A Landau-level droplet of eight spin-polarized fermions at L = 44 with dipolar repulsion: bounds from smaller clusters

Eight spin-polarized fermions in the plane are restricted to one Landau level, with orbitals of angular momentum 0, 1, 2, … and total angular momentum L = 44, which leaves 186 states. A pair of relative angular momentum m (odd) has the energy V_m = 2(2m − 3)!!/(2m)!!, which is 1/r³ in the lowest level, scaled. Bound the least interaction energy E.

Bounds are rounded outwards (lower ones down, upper ones up), the certificate's constant down, and the first term of each S(x) up. Gaps come from the printed numbers.

The energy is Σ V_m n_m, where n_m ≥ 0 is the mean number of pairs with that m, so conditions on the n_m bound it from below. The m of the 28 pairs sum to 8/2 times the part of L that isn't in the centre of mass, so Σ m n_m ≤ 8·44/2 = 176, a mean m ≤ 44/7. The optimum, on the convex hull of V_m, is n₅ = 10 and n₇ = 18, with V₅ = 7/128 and V₇ = 33/1024, so E ≥ 10·(7/128) + 18·(33/1024) → 1.12.

The guiding-centre structure factor at wave number √x is a mean square. Averaged over directions, that says S(x) = 4 exp(x/2) + Σ n_m L_m(x) ≥ 0, with Laguerre's L_m. With the first term rounded up, that optimum has S(0.5) ≈ 5.14 + 10·(−0.446) + 18·(−0.518) ≈ −8.6. Imposing it at 19 points up to x = 5 gives 3.39, at n₁ ≈ 1.33, n₃ ≈ 14.97, n₉ ≈ 2.88, n₁₁ ≈ 7.13 and n₁₅ ≈ 1.70 (rounded afterwards). The rounded certificate is V_m ≥ 0.8028 − 0.06124 m + 1.068 L_m(0.6) + 0.234 L_m(1.5) + 0.05182 L_m(2) for m = 1, 3, …, 43, so E ≥ 28·0.8028 − 0.06124·176 − 1.068·5.4 − 0.234·8.47 − 0.05182·10.88 ≥ 3.38. The unrounded certificate, which isn't printed, proves the stronger 3.39.

Clusters give another bound. Let e_k(M) be the least energy of k particles with angular momentum M. Any k of the eight have the same energy per pair as the whole, and a mean internal M ≤ 44(k − 1)/7, so the lower convex hull of e_k over all M ≤ 44 bounds that energy. Only M near the mean are listed, but the hull also takes in the others, bounded by diagonalization or by the hull for k − 1.
k = 3, mean M ≤ 88/7: for M = 8 to 17, e₃ ≥ 0.8276, 0.252, 0.252, 0.2473, 0.1508, 0.1508, 0.1508, 0.1009, 0.1009, 0.1009. The hull rests on M = 12 and 15, so E ≥ (28/3)·[(17/21)·0.1508 + (4/21)·0.1009] ≥ 1.31.
k = 4, mean M ≤ 132/7: for M = 14 to 23, e₄ ≥ 0.914, 0.914, 0.914, 0.914, 0.4062, 0.4062, 0.3938, 0.3708, 0.2854, 0.2854. The hull rests on M = 18 and 22, so E ≥ (28/6)·[(11/14)·0.4062 + (3/14)·0.2854] ≥ 1.77.
k = 5, mean M ≤ 176/7: for M = 21 to 30, e₅ ≥ 1.9835, 1.6426, 1.6426, 1.641, 1.074, 1.074, 1.0551, 1.0537, 1.0416, 0.5777. The hull rests on M = 25 and 30, so E ≥ (28/10)·[(34/35)·1.074 + (1/35)·0.5777] ≥ 2.96.
k = 6, mean M ≤ 220/7: for M = 27 to 36, e₆ ≥ 3.3305, 3.3305, 3.0272, 2.4471, 2.4471, 2.4471, 2.1144, 2.1144, 1.7007, 1.7007. The hull rests on M = 30 and 35, so E ≥ (28/15)·[(5/7)·2.4471 + (2/7)·1.7007] ≥ 4.16.
k = 7, mean M ≤ 264/7: for M = 33 to 42, e₇ ≥ 4.9788, 4.9788, 4.8001, 4.3701, 4.3701, 4.1076, 3.5465, 3.5465, 3.3928, 3.3928. The hull rests on M = 33 and 39, so E ≥ (28/21)·[(3/14)·4.9788 + (11/14)·3.5465] ≥ 5.13.

From above, the best single configuration, in the orbitals 2, 3, 4, 5, 6, 7, 8, 9, has n₁, n₃, …, n₁₅ ≈ 6.19, 3.93, 4.24, 4.05, 3.78, 2.73, 1.75, 0.96 and, from all its unrounded n_m, E ≤ 7.21. Diagonalization gives 5.08, 6.57, 4.67, 3.38, 2.48, 1.87, 1.43, 1.01 and E ≤ 6.40.
bound | largest matrix | E ≥ | gap/6.40 | time
pairs | 1 | 1.12 | 83% | –
pairs and S(x) | 1 | 3.39 | 47% | 20 ms
k = 3 | 24 | 1.31 | 80% | 9 ms
k = 4 | 120 | 1.77 | 72% | 20 ms
k = 5 | 603 | 2.96 | 54% | 0.2 s
k = 6 | 931 | 4.16 | 35% | 0.7 s
k = 7 | 618 | 5.13 | 20% | 0.2 s

For L = 41 to 46, the best of these methods, rerun at each L, put E in [5.95, 6.98], [5.68, 6.55], [5.41, 6.55], [5.13, 6.40], [4.86, 6.01], [4.63, 5.47].